An electron in a disc with a magnetic field and a flux line: Temple and Lehmann bounds

In effective atomic units, H = ½(−i∇ + A)² acts in the 2D continuum region r < 1.5, with ψ = 0 at r = 1.5. The vector potential A_φ = r + 0.5/r describes a uniform field B = 2 and a line of 0.5 flux quanta at the centre. States go as e^(imφ). The wave function is regular at r = 0. Enclose E, the lowest level with m = 0. Levels are counted within that sector.

Bounds, including intermediate ones, are rounded outwards (lower ones down, upper ones up). Gaps and percentages come from the printed numbers.

If E < ρ ≤ E₂, the second level, then (H − E)(H − ρ) ≥ 0. That gives Temple's E ≥ ⟨H⟩ − variance/(ρ − ⟨H⟩) whenever ⟨H⟩ < ρ. Here ½(m/r + A_φ)² = 0.125/r² + 0.5 + ½r², so the kinetic energy has angular momentum 1/2. Since 0.5 + ½r² ≥ 0.5, and the second level without it is at least 8.772, E₂ ≥ 9.272. Rounding down, take ρ = 9.2.

Put r = 1.5x and write the radial function as r^(1/2) f(x). On 0 < x < 1,
  Hf = [−16x f″ − 32f′ + (36x + 81x³)f]/(72x).
The measure is x² dx, and f needs f(1) = 0. The first three basis functions are
  f₁ = 1 − x²,  Hf₁ = 11/6 + (5/8)x² − (9/8)x⁴
  f₂ = x² − x⁴,  Hf₂ = −4/3 + (89/18)x² + (5/8)x⁴ − (9/8)x⁶
  f₃ = x⁴ − x⁶,  Hf₃ = −(40/9)x² + (59/6)x⁴ + (5/8)x⁶ − (9/8)x⁸
i, j | ⟨fᵢ, fⱼ⟩ | ⟨fᵢ, Hfⱼ⟩ | ⟨Hfᵢ, Hfⱼ⟩
1, 1 | 8/105 | 11/45 | 16699/16632
1, 2 | 8/315 | 353/3465 | 126119/154440
2, 2 | 8/693 | 31487/405405 | 266027/216216
1, 3 | 8/693 | 1489/27027 | 264221/360360
2, 3 | 8/1287 | 22201/405405 | 574117/429624
3, 3 | 8/2145 | 3433/75735 | ≈1.64496538

Alone, f₁ has ⟨H⟩ = 77/24 ≈ 3.2083 and variance 2.8845. Subtracting 2.8845/5.9917 ≈ 0.4814 gives E ≥ 2.726.
The 2×2 secular equation 82368ε² − 1251888ε + 3022559 = 0 has roots 3.0109 and 12.188 (rounded up), so E ≤ 3.0109. Lehmann's vector, which maximizes the Temple bound, is near
  f = 9f₁ − 4f₂ = 9 − 13x² + 4x⁴,
  Hf = 131/6 − (1019/72)x² − (101/8)x⁴ + (9/2)x⁶,
with ⟨H⟩ ≈ 3.0276 and variance 0.1578. Subtracting 0.1578/6.172 ≈ 0.0256 gives E ≥ 3.0020.
The 3×3 secular equation ε³ − 45.6675ε² + 449.959ε − 966.892 ≈ 0 has roots 3.0051, 9.7872 and 32.876 (rounded up), so E ≤ 3.0051. Lehmann's vector is near
  f = 15f₁ − 11f₂ + 3f₃ = 15 − 26x² + 14x⁴ − 3x⁶,
  Hf = 253/6 − (4201/72)x² + (23/4)x⁴ + (57/4)x⁶ − (27/8)x⁸,
with ⟨H⟩ ≈ 3.00626 and variance 0.008985. Subtracting 0.008985/6.194 ≈ 0.00145 gives E ≥ 3.00481.

More polynomials close the gap, which is given relative to Δ = E₂ − E ≈ 6.63:
functions | Ritz upper | Temple with Ritz's vector | Lehmann lower | gap/Δ | seconds
1 | 3.21 | 2.72 | 2.72 | 0.074 | 0.001
2 | 3.0109 | 2.9670 | 3.0023 | 0.0013 | 0.002
3 | 3.00505 | 3.00377 | 3.00484 | 3.2e-5 | 0.003
4 | 3.0049767 | 3.0049607 | 3.0049724 | 6.5e-7 | 0.005
6 | 3.00497617854 | 3.00497617811 | 3.00497617843 | 1.7e-11 | 0.007

The lower bound that each floor gives, with three functions (the last is min Hψ/ψ for a polynomial with one node):
floor | ρ | Lehmann
potential's minimum | 9.272 | 3.004857
local energy | 9.63 | 3.004968
At ρ = 9.2, raising the lower bound from 3.00484 to 3.00497617843 closes 65% of the 3-function gap.

Local-energy bounds on the lowest level at five values of m:
m | lower | upper
1 | 6.4035 | 6.4036
0 | 3.0049 | 3.0050
−1 | 2.0049 | 2.0050
−2 | 3.4035 | 3.4036
−3 | 5.3717 | 5.3718
So E lies above the lowest level of m = −1, and below every level of m = 1, −2 and −3.